Free energy of a mixed-spin Heisenberg cluster on a ring of 6

Quantum spins a, c, e of size 1/2 and b, d, f of size 2 have H = ΣJ S·S′ = a·b + a·f + b·c + c·d + d·e + e·f. With ħ and Boltzmann's constant 1, bound F = −T ln Z at T = 2.

Bounds are rounded outwards (lower ones down, upper ones up), and the gaps between them come from the printed numbers.

There are 2³ × 5³ = 1000 states. With X = S(S + 1) = 3/4 and 6, the means mₙ of Hⁿ over them are m₁ = 0, m₂ = ΣJ²XX′/3 = (6×(3/4)×6)/3 = 9 and, with no triangles, m₃ = −ΣJ³XX′/6 = −(6×(3/4)×6)/6 = −9/2. Exact integer traces give the next ones as 198, −603/2, 25173/4, −141687/8.

Adding angular momenta, a·(b + f) ≥ −5/2, c·(b + d) ≥ −5/2 and e·(d + f) ≥ −5/2, so H ≥ −15/2. Parallel spins give the ceiling 6.

Z/1000 is the mean over the spectrum of φ(x) = exp(−(1/2)x), whose derivatives alternate in sign. A Gauss, Radau or Lobatto rule replaces the spectrum by a few weighted nodes with the same first K moments. It fixes none, one or both of those two ends as nodes, and the others are the roots of an orthogonal polynomial. By Hermite's remainder it overestimates Z if it has a node at −15/2, and otherwise underestimates it.
K = 2: Radau gives (4/29) φ(−15/2) + (25/29) φ(6/5) ≈ 5.865 + 0.473, so F ≥ −17.509.
   Radau gives (4/5) φ(−3/2) + (1/5) φ(6) ≈ 1.6936 + 0.0100, so F ≤ −14.880.
K = 3: Lobatto gives (20/261) φ(−15/2) + (576/725) φ(−1/4) + (29/225) φ(6) ≈ 3.258 + 0.900 + 0.006, so F ≥ −16.669.
   Gauss, from the roots of 2x² + x − 18, gives 0.45848 φ((−1 − √145)/4) + 0.5415 φ((−1 + √145)/4) ≈ 2.3405 + 0.1362, so F ≤ −15.629.
K = 4: Radau, from the roots of 116x² − 197x − 738, gives (204/4843) φ(−15/2) + 0.57239 φ(−1.8123) + 0.3855 φ(3.511) ≈ 1.7911 + 1.4165 + 0.0666, so F ≥ −16.188.
   Radau, from the roots of 40x² + 122x − 207, gives 0.289623 φ(−4.26373) + 0.63251 φ(1.2137) + (51/655) φ(6) ≈ 2.4417 + 0.3448 + 0.0039, so F ≤ −15.867.
K = 5: Lobatto, from the roots of 1504x² + 1028x − 8673, gives 0.028986 φ(−15/2) + 0.41740 φ(−2.7673) + 0.4977 φ(2.084) + 0.05588 φ(6) ≈ 1.2325 + 1.6652 + 0.1756 + 0.0028, so F ≥ −16.063.
   Gauss, from the roots of 34x³ + 48x² − 724x − 279, gives 0.16422 φ(−5.2020) + 0.57836 φ(−0.37841) + 0.25742 φ(4.1686) ≈ 2.213 + 0.699 + 0.032, so F ≤ −15.975.
K = 6: Radau, from the roots of x³ − 1.9397x² − 15.602x + 13.116, gives 0.022056 φ(−15/2) + 0.29542 φ(−3.531) + 0.51087 φ(0.7943) + 0.17165 φ(4.676) ≈ 0.9378 + 1.7266 + 0.3434 + 0.0166, so F ≥ −16.029.
   Radau, from the roots of x³ + 4.7849x² − 11.006x − 25.662, gives 0.095934 φ(−5.912) + 0.47174 φ(−1.595) + 0.38882 φ(2.722) + 0.043507 φ(6) ≈ 1.844 + 1.047 + 0.100 + 0.002, so F ≤ −16.008.

Twenty traces took 0.3 s. Gaps are relative to −T ln 1000 − F, which is 2.20 at the last row's midpoint, and K = 11 is skipped.
K | F ≥ | F ≤ | gap
6 | −16.029 | −16.008 | 0.95%
7 | −16.0214 | −16.0170 | 0.20%
8 | −16.01947 | −16.01867 | 0.036%
9 | −16.01910 | −16.01896 | 0.0064%
10 | −16.019047 | −16.019026 | 0.00095%
12 | −16.01903661 | −16.01903625 | 1.6×10⁻⁵%
For the lower bound at K = 6, the bond-by-bond floor −9 gives −16.044, and the floor −7.44 from a certified diagonalization gives −16.029.

The susceptibility has χT = tr M²e^(−H/T)/Z, with M = ΣSᶻ. The same rules bound that trace, on the spectrum weighted by M², and it is divided by the opposite bound on Z. The mean of M² over all states is ΣX/3 = 27/4, that of M²H is (2/9)ΣJXX′ = 6, and higher powers of H give 285/4, 903/8, 3483/2, 17109/8. With K = 12:
T | F ≥ | F ≤ | χT ≥ | χT ≤
8 | −55.833 | −55.832 | 6.087 | 6.088
4 | −28.773 | −28.772 | 5.615 | 5.616
2 | −16.020 | −16.019 | 5.236 | 5.237
1 | −10.695 | −10.694 | 5.820 | 5.823
1/2 | −8.77 | −8.74 | 7.01 | 7.40